The order of the levels of the Cornell potential for charmonium

In the continuum in three dimensions, H = −0.625∇² + V(r), in GeV and GeV⁻¹, for two quarks of mass 1.6, with V(r) = −0.6/r + 0.15r. A level's label starts with its number of radial nodes plus one. In what order do the lowest levels come, and how short a proof does each step have?

Bounds are rounded outwards (lower ones down, upper ones up), and each staircase's heights away from the curve that it bounds, sometimes with an extra margin. Gaps between levels come from the printed numbers.

At a fixed energy ε, w = √r times the radial function obeys w″ = Qw in the variable ln r, with Q = (ℓ + ½)² + 1.6r²(V − ε). By Sturm's theorem its zeros count the sector's levels below ε, and raising Q can only remove zeros. So a staircase above Q can prove that one level is below ε, and a staircase below Q that the next is above. The table lists consecutive levels from a validated integration, with the running number of states, not counting spin. It then gives the uncertified kinetic energy, the gap to the next level, between the middles of their intervals and relative to the lower one's kinetic energy, a separating ε, and the fewest steps found for the two staircases, with at most 60 each and round radii.

level | E between | states | ⟨T⟩ | gap | ε | steps
1s | 0.1883 and 0.1884 | 1 | 0.364 | 115% | 0.4 | 6 + 3
1p | 0.6064 and 0.6065 | 4 | 0.349 | 42% | 0.68 | 10 + 17
2s | 0.7520 and 0.7521 | 5 | 0.419 | 29% | 0.84 | 17 + 11
1d | 0.8750 and 0.8751 | 10 | 0.396 | 36% | 0.92 | 14 + 9
2p | 1.0189 and 1.0190 | 13 | 0.451 | 17% | 1.07 | 24 + 13
1f | 1.0971 and 1.0972 | 20 | 0.449 | 11% | – | none found
3s | 1.1478 and 1.1479 | 21 | 0.511 | 16% | 1.19 | 54 + 20
2d | 1.2320 and 1.2321 | 26 | 0.498 | 13% | 1.26 | 37 + 9
1g | 1.2944 and 1.2945 | 35 | 0.502 | – | – | –

Two of these pairs of staircases are written out below. On a step of height ±k², let a be k times its length in ln r. Then y = w′/w becomes k(y + k tanh a)/(k + y tanh a) for +k², and k(y − k tan a)/(k + y tan a) for −k². A finite first step starts w at y = k, and the last step adds a zero if it's entered with y < −k. A wall is an infinitely high step, which starts w at zero or ends the count. Each row gives the radius where a step ends, its height (proved in interval arithmetic), a, the new y and the zeros so far. The proof itself uses unrounded a and y.

For 1p < 0.68, Q = 2.25 − 0.96r − 1.088r² + 0.24r³, and a staircase above Q must give at least one zero:
r | height | a | y | zeros
0.93 | 2.26 | – | 1.503 | 0
1.4 | 0.61 | 0.3195 | 1.094 | 0
1.8 | −0.56 | 0.1881 | 0.7444 | 0
2.2 | −1.6 | 0.2538 | 0.3611 | 0
2.65 | −2.57 | 0.2983 | −0.1233 | 0
4.1 | −3.43 | 0.8083 | −2.217 | 0
4.8 | −0.88 | 0.1479 | −3.636 | 0
5.7 | 5.88 | 0.4167 | −6.554 | 0
7.4 | 32.83 | 1.496 | 39.88 | 1
∞ | wall | – | – | 1

For 2s > 0.68, Q = 0.25 − 0.96r − 1.088r² + 0.24r³, and a staircase below Q must give at most one zero:
r | height | a | y | zeros
0.084 | 0.16 | – | 0.4000 | 0
0.18 | 0.04 | 0.1524 | 0.3303 | 0
0.28 | −0.1 | 0.1397 | 0.2492 | 0
0.39 | −0.28 | 0.1753 | 0.1435 | 0
0.52 | −0.51 | 0.2054 | −0.005086 | 0
0.64 | −0.75 | 0.1798 | −0.1627 | 0
0.77 | −1.03 | 0.1877 | −0.3666 | 0
0.93 | −1.4 | 0.2234 | −0.6835 | 0
1.1 | −1.81 | 0.2259 | −1.124 | 0
1.35 | −2.44 | 0.3199 | −2.155 | 0
1.7 | −3.35 | 0.4219 | −6.313 | 0
4.3 | −6.16 | 2.303 | −0.9280 | 1
4.9 | −4.92 | 0.2897 | −1.816 | 1
5.4 | −2.35 | 0.1489 | −2.488 | 1
6.1 | 1.13 | 0.1296 | −3.366 | 1
7.3 | 8.38 | 0.5199 | −4.461 | 1
∞ | 28.62 | – | k ≈ 5.350 | 1

For 1d < 0.92, Q = 6.25 − 0.96r − 1.472r² + 0.24r³, and a staircase above Q must give at least one zero:
r | height | a | y | zeros
1.4 | 6.26 | – | 2.502 | 0
1.9 | 2.68 | 0.4999 | 1.910 | 0
2.3 | 0.76 | 0.1666 | 1.508 | 0
2.65 | −0.82 | 0.1283 | 1.145 | 0
2.95 | −2.16 | 0.1576 | 0.8114 | 0
3.3 | −3.23 | 0.2015 | 0.4067 | 0
3.7 | −4.32 | 0.2378 | −0.09266 | 0
5 | −5.29 | 0.6925 | −2.070 | 0
5.5 | −3.62 | 0.1813 | −3.022 | 0
6 | −0.66 | 0.07069 | −4.180 | 0
6.6 | 4.8 | 0.2088 | −6.140 | 0
7.4 | 15.8 | 0.4548 | −12.99 | 0
9.6 | 73.72 | 2.235 | 9.606 | 1
∞ | wall | – | – | 1

For 2p > 0.92, Q = 2.25 − 0.96r − 1.472r² + 0.24r³, and a staircase below Q must give at most one zero:
r | height | a | y | zeros
0.82 | 0.6 | – | 0.7746 | 0
1.25 | −0.8 | 0.3771 | 0.3130 | 0
1.6 | −2.1 | 0.3577 | −0.2116 | 0
2 | −3.7 | 0.4292 | −1.150 | 0
2.55 | −5.8 | 0.5851 | −4.015 | 0
5.9 | −10.1 | 2.666 | −1.441 | 1
6.8 | −5.4 | 0.3299 | −2.839 | 1
8 | 3.1 | 0.2861 | −4.264 | 1
∞ | 23.2 | – | k ≈ 4.817 | 1